# Anderson's bound from overlapping clusters, with boundary terms: 7 electrons in 7 orbitals of CH₃CH₂···F···SiH₃ with F 1.43 Å from C2 and 2.88 Å from Si

The reacting complex CH₃CH₂···F···SiH₃, with F 1.43 Å from C2 and 2.88 Å from Si, in a straight line. Bond lengths in Å: Si–H10, Si–H12 1.46. We keep 7 electrons in 7 atom-centred combinations of ROHF/cc-pVDZ orbitals of the doublet, and freeze the other 36. They are 1 = sp(F→C2), 2 = sp(C2→F), 3 = sp(Si→H10), 4 = s(H10), 5 = sp(Si→H12), 6 = s(H12), 7 = sp(Si). Only the Coulomb integrals (pp|qq) and the larger exchange integrals (pq|pq) are kept, and the mean field of the others is included in h. Off-diagonal elements of h that are smaller than 40 millihartree are dropped.

H = Σ h_pq E_pq + ½ Σ (pq|rs) (E_pq E_rs − δ_qr E_ps), where E_pq = a†_p↑ a_q↑ + a†_p↓ a_q↓. It is defined by these rounded integrals, in units of 5 millihartree, with h_pq = h_qp and (pq|rs) = (qp|rs) = (rs|pq). Any others are zero.
h11 = −505, h22 = −310, h33 = −387, h44 = −383, h55 = −387, h66 = −384, h77 = −379, h12 = −85, h17 = 10, h34 = −56, h35 = −12, h36 = −8, h37 = −11, h45 = −8, h56 = −56, h57 = −11
(11|11) = 227, (11|22) = 104, (11|33) = 33, (11|44) = 28, (11|55) = 33, (11|66) = 28, (11|77) = 43, (22|22) = 146, (22|33) = 25, (22|44) = 22, (22|55) = 25, (22|66) = 22, (22|77) = 31, (33|33) = 94, (33|44) = 79, (33|55) = 76, (33|66) = 56, (33|77) = 72, (44|44) = 156, (44|55) = 56, (44|66) = 43, (44|77) = 53, (55|55) = 94, (55|66) = 79, (55|77) = 72, (66|66) = 156, (66|77) = 53, (77|77) = 84
(35|35) = 9, (37|37) = 8, (57|57) = 8

Proved bounds are rounded outwards, and the gaps between them come from the printed numbers. Means, estimates and other approximate numbers below are rounded one at a time, so a list of them can miss its exact total in the last digit, and one that shows as zero may just be small. The bounds and gains that are used to compare choices come from unrounded coefficients, so a proof with rounded ones can differ from them. Choices that are combined are tuned again together, so their gains do not simply add.

The aim is to bound the lowest energy E of 7 electrons from below. If H is a sum of terms H_c on small clusters, and each has the lowest level e_c, then every H_c − e_c is a sum of squares, and E ≥ Σ e_c. Let z1 = E_11 − 1 be the excess of electrons in orbital 1, S1 its spin, T12 = E_12 + E_21 a hop and P12 = (E_12² + E_21²)/2 a pair hop, and so on.

## A trial state

For an upper bound use a Gutzwiller state ψ. Start from the determinant with these molecular orbitals, given as unnormalized combinations of orbitals 1 to 7:
two electrons in each of (20, 12, 0, 0, 0, 0, −1), (0, 0, 14, 20, 1, −1, 2) and (0, 0, 1, −1, 14, 20, 2)
one up electron in (0, 1, 1, −2, 1, −2, 20)
Expand it in occupations of the original orbitals, and multiply each term by g_p for every doubly occupied p, with g = (0.8, 0.8, 1, 0.65, 1, 0.65, 1).
Summing exactly over its determinants gives ⟨z⟩ ≈ (0.38, −0.38, −0.12, 0.12, −0.12, 0.12, 0.00) and E ≤ −2059.98.

## Making H short-ranged

Choose a few clusters so that every hop and exchange integral lies in one, preferring those whose couplings are strong and share an orbital: A = {1, 2, 7}, B = {3, 4, 5}, C = {3, 4, 7}, D = {3, 5, 6} and F = {3, 5, 7}. We allow at most five clusters of three orbitals, and stop sooner if an extra one would add little in that respect.
In terms of the z, H has the constant −1714.5, the linear terms −122.5 z1 − 8 z2 − 7.5 z3 − 24 z4 − 7.5 z5 − 25 z6 − 21 z7, and the repulsion ½ Σ J_pq z_p z_q, with J_pq = (pp|qq) − ½ (pq|pq) for p ≠ q and J_pp = (pp|pp). An exchange integral also contributes (pq|pq)(P_pq − 2 S_p·S_q). The repulsion reaches beyond the clusters, so split it into a part that fits inside them and a long-ranged part W(z) that is a sum of squares when the charges add up to zero. The more is kept inside, the less is lost with W. Tuned numerically for clusters that share each term equally, and rounded, the part inside is
80 z1² + 33.1 z2² + 2 z3² + 49.5 z4² + 3.7 z5² + 50.4 z6² + 14.8 z7² + 31.7 z1 z2 + 19.5 z1 z7 + 14.7 z2 z7 + 6.5 z3 z4 − 5.6 z3 z5 − 2.6 z3 z6 + 1.9 z3 z7 − 3.7 z4 z5 + 3.6 z4 z7 + 9.2 z5 z6 − 1.4 z5 z7
Exact elimination shows that the rest, W, is nonnegative for charges that add up to zero. So W(z − m) ≥ 0 for m = (0.4, −0.4, −0.1, 0.1, −0.1, 0.1, 0), which is near ⟨z⟩ and has the same sum as z. Dropping that square leaves W(z) − W(z − m), which has at most a constant and terms that are linear in z. Since Σ z = 0, we can also take a tuned chemical potential μ = −6.6 from every linear term and put it in the constant, which matters because the number of electrons in a cluster is not fixed. Then
H ≥ −1714.555 − 119.02 z1 − 5 z2 − 1.3 z3 − 18.22 z4 − 1.12 z5 − 19.02 z6 − 14.83 z7 + 80 z1² + 33.1 z2² + 2 z3² + 49.5 z4² + 3.7 z5² + 50.4 z6² + 14.8 z7² + 31.7 z1 z2 + 19.5 z1 z7 + 14.7 z2 z7 + 6.5 z3 z4 − 5.6 z3 z5 − 2.6 z3 z6 + 1.9 z3 z7 − 3.7 z4 z5 + 3.6 z4 z7 + 9.2 z5 z6 − 1.4 z5 z7 − 85 T12 + 10 T17 − 56 T34 − 12 T35 − 18 S3·S5 + 9 P35 − 8 T36 − 11 T37 − 16 S3·S7 + 8 P37 − 8 T45 − 56 T56 − 11 T57 − 16 S5·S7 + 8 P57

## Equal shares

Divide each term about equally among the clusters that contain it:
HA = −119.02 z1 − 5 z2 − 4.9 z7 + 80 z1² + 33.1 z2² + 4.9 z7² + 31.7 z1 z2 − 85 T12 + 19.5 z1 z7 + 10 T17 + 14.7 z2 z7
HB = −0.3 z3 − 9.1 z4 − 0.4 z5 + 0.5 z3² + 24.8 z4² + 1.2 z5² + 3.3 z3 z4 − 28 T34 − 1.9 z3 z5 − 4 T35 − 6 S3·S5 + 3 P35 − 3.7 z4 z5 − 8 T45
HC = −0.3 z3 − 9.12 z4 − 4.9 z7 + 0.5 z3² + 24.7 z4² + 4.9 z7² + 3.2 z3 z4 − 28 T34 + 0.9 z3 z7 − 5.5 T37 − 8 S3·S7 + 4 P37 + 3.6 z4 z7
HD = −0.3 z3 − 0.4 z5 − 19.02 z6 + 0.5 z3² + 1.2 z5² + 50.4 z6² − 1.9 z3 z5 − 4 T35 − 6 S3·S5 + 3 P35 − 2.6 z3 z6 − 8 T36 + 9.2 z5 z6 − 56 T56
HF = −0.4 z3 − 0.32 z5 − 5.03 z7 + 0.5 z3² + 1.3 z5² + 5 z7² − 1.8 z3 z5 − 4 T35 − 6 S3·S5 + 3 P35 + z3 z7 − 5.5 T37 − 8 S3·S7 + 4 P37 − 1.4 z5 z7 − 11 T57 − 16 S5·S7 + 8 P57

| cluster | lowest level, rounded down, with its three best numbers of electrons |
| --- | --- |
| A | −150.15 with 2 (singlet); −158.13 with 3 (doublet); −156.25 with 4 (singlet) |
| B | −48.9 with 2 (singlet); −48.89 with 3 (doublet); −46.32 with 4 (singlet) |
| C | −38.14 with 2 (singlet); −47.44 with 3 (doublet); −47.45 with 4 (singlet) |
| D | −95.1 with 2 (singlet); −95.07 with 3 (doublet); −93.91 with 4 (singlet) |
| F | −15.95 with 2 (singlet); −15.24 with 3 (doublet); −16.03 with 4 (triplet) |

So E ≥ −1714.555 − 158.13 − 48.9 − 47.45 − 95.1 − 16.03 = −2080.165.

## Where the clusters disagree

The bound can be low because we dropped a square, or because the separate ground states of the clusters fail to fit together into one state of all the electrons. To fit, they must at least agree about the orbitals that they share. We compare seven types of operator on those orbitals: charges, squared charges, products of charges, hops, spin couplings, pair hops and hops times charges, by which we mean (z_p + z_q) T_pq. Here are the means in those ground states, for up to three operators of each type, on which they differ most.

| operator | in each cluster | in ψ |
| --- | --- | --- |
| z3 | −0.17 in B, −0.06 in C, −0.97 in D, 0.24 in F | −0.12 |
| z5 | −0.89 in B, −0.13 in D, 0.36 in F | −0.12 |
| z7 | −0.01 in A, 0.96 in C, 0.41 in F | 0.00 |
| z3² | 0.45 in B, 0.42 in C, 0.97 in D, 0.24 in F | 0.41 |
| z5² | 0.89 in B, 0.43 in D, 0.36 in F | 0.41 |
| z7² | 0.01 in A, 0.96 in C, 0.41 in F | 0.04 |
| T34 | 1.84 in B, 1.92 in C | 1.91 |
| S3·S4 | −0.39 in B, −0.43 in C | −0.43 |
| P34 | 0.36 in B, 0.38 in C | 0.38 |
| (z3 + z4) T34 | −0.10 in B, 0.04 in C | 0.00 |
| z3 z5 | 0.10 in B, 0.11 in D, 0.00 in F | 0.01 |
| T35 | 0.61 in B, 0.33 in D, 0.58 in F | 0.22 |
| S3·S5 | −0.02 in B, −0.01 in D, 0.10 in F | 0.00 |
| (z3 + z5) T35 | −0.40 in B, −0.22 in D, 0.58 in F | −0.03 |
| z3 z7 | −0.08 in C, 0.00 in F | −0.01 |
| T37 | 0.39 in C, 0.62 in F | 0.26 |
| S3·S7 | −0.01 in C, 0.09 in F | −0.01 |
| (z3 + z7) T37 | 0.23 in C, 0.62 in F | −0.01 |

Adding x times an operator to one cluster and taking it from another leaves the sum unchanged. To first order it raises the bound by x times the difference of the means, so it should be added where its mean is larger. But that holds only until another level of a cluster becomes its lowest, which can be almost at once, as tuning μ tends to leave two levels nearly tied. So the means are only a guide. Even operators that aren't in H can be moved.

Here is the bound when some types of operator may be moved in the best way, with μ and the split of the repulsion tuned again each time (computed, not proved). With exactly equal shares it is about −2080.00, and all the types together would give about −2070.49. To find which of them matter, add them one at a time, best first. Stop at four, or once all the rest would gain less than 1 millihartree or 8% of the remaining gap to the upper bound. Besides rounding, two things can make a proof fall short of these bounds: its tuning favours small coefficients, and leaves W a safety margin.

Alone: charges, −2078.07; squared charges, −2075.95; products of charges, −2079.66; hops, −2078.37; spin couplings, −2079.71; pair hops, −2079.92; hops times charges, −2078.94. Take the squared charges.

Adding next: charges, −2074.12; products of charges, −2075.33; hops, −2074.50; spin couplings, −2075.89; pair hops, −2075.92; hops times charges, −2075.47. Take the charges.

Adding next: products of charges, −2073.19; hops, −2072.14; spin couplings, −2073.79; pair hops, −2073.84; hops times charges, −2074.01. Take the hops.

Adding next: products of charges, −2071.92; spin couplings, −2071.18; pair hops, −2071.82; hops times charges, −2072.01. Take the spin couplings.

## A second bound

Tuned again for that choice, and rounded, the part inside is
69.4 z1² + 23.5 z2² + 12.8 z3² + 60.7 z4² − 1.6 z5² + 49.5 z6² + 16.4 z7² + 11.5 z1 z2 + 14.5 z1 z7 + 9.2 z2 z7 + 28.6 z3 z4 − 7.4 z3 z5 − 3.4 z3 z6 + 9 z3 z7 − 4.5 z4 z5 + 10.8 z4 z7 + 3.1 z5 z6 − 3.8 z5 z7
Exact elimination shows that the new W is also nonnegative for charges that add up to zero. With the same m, and μ = −15.9,
H ≥ −1714.559 − 109.32 z1 + 4.7 z2 + 7.85 z3 − 9.03 z4 + 7.63 z5 − 10.23 z6 − 5.98 z7 + 69.4 z1² + 23.5 z2² + 12.8 z3² + 60.7 z4² − 1.6 z5² + 49.5 z6² + 16.4 z7² + 11.5 z1 z2 + 14.5 z1 z7 + 9.2 z2 z7 + 28.6 z3 z4 − 7.4 z3 z5 − 3.4 z3 z6 + 9 z3 z7 − 4.5 z4 z5 + 10.8 z4 z7 + 3.1 z5 z6 − 3.8 z5 z7 − 85 T12 + 10 T17 − 56 T34 − 12 T35 − 18 S3·S5 + 9 P35 − 8 T36 − 11 T37 − 16 S3·S7 + 8 P37 − 8 T45 − 56 T56 − 11 T57 − 16 S5·S7 + 8 P57

Letting the squared charges, charges, hops and spin couplings move, and rounding, gives
HA = −109.32 z1 + 4.7 z2 − 2.1 z7 + 69.4 z1² + 23.5 z2² − 0.1 z7² + 11.5 z1 z2 − 85 T12 + 14.5 z1 z7 + 10 T17 + 9.2 z2 z7
HB = −10.3 z3 − 16.5 z4 − 2 z5 + 3.2 z3² + 26.6 z4² − 0.1 z5² + 14.3 z3 z4 − 19 T34 − 2.5 z3 z5 − 5.5 T35 − 3.4 S3·S5 + 3 P35 − 4.5 z4 z5 − 8 T45
HC = 20.2 z3 + 7.47 z4 − 1.2 z7 + 9.2 z3² + 34.1 z4² − 0.6 z7² + 14.3 z3 z4 − 37 T34 + 4.5 z3 z7 − 10.2 T37 − 14.4 S3·S7 + 4 P37 + 10.8 z4 z7
HD = −1.7 z3 + 8.8 z5 − 10.23 z6 − 0.3 z3² − 3.7 z5² + 49.5 z6² − 2.5 z3 z5 − 6.4 T35 − 15.2 S3·S5 + 3 P35 − 3.4 z3 z6 − 8 T36 + 3.1 z5 z6 − 56 T56
HF = −0.35 z3 + 0.83 z5 − 2.68 z7 + 0.7 z3² + 2.2 z5² + 17.1 z7² − 2.4 z3 z5 − 0.1 T35 + 0.6 S3·S5 + 3 P35 + 4.5 z3 z7 − 0.8 T37 − 1.6 S3·S7 + 4 P37 − 3.8 z5 z7 − 11 T57 − 16 S5·S7 + 8 P57

| cluster | lowest level, rounded down, with its three best numbers of electrons |
| --- | --- |
| A | −158.24 with 2 (singlet); −158.23 with 3 (doublet); −158.24 with 4 (singlet) |
| B | −33.89 with 2 (singlet); −33.87 with 3 (doublet); −33.89 with 4 (singlet) |
| C | −64.53 with 2 (singlet); −64.54 with 3 (doublet); −64.55 with 4 (singlet) |
| D | −95.86 with 2 (singlet); −95.87 with 3 (doublet); −95.89 with 4 (singlet) |
| F | −4.21 with 2 (singlet); −4.25 with 3 (quartet); −4.31 with 4 (triplet) |

So E ≥ −1714.559 − 158.24 − 33.89 − 64.55 − 95.89 − 4.31 = −2071.439.

The lower bound is at most 11.46 below the upper bound. Evaluating each nonnegative part in ψ shows where that slack lies.

| part | slack |
| --- | --- |
| the dropped square W(z − m) | 1.53 |
| cluster A, above its lowest level | 0.35 |
| cluster B, above its lowest level | 2.27 |
| cluster C, above its lowest level | 1.57 |
| cluster D, above its lowest level | 2.52 |
| cluster F, above its lowest level | 3.22 |

## Result

So, rounding outwards, −2071.44 ≤ E ≤ −2059.98 is proved for this Hamiltonian. The window is 11.46 wide (about 57 millihartree). Diagonalizing in floating point gives E ≈ −2060.73, which isn't part of the proof.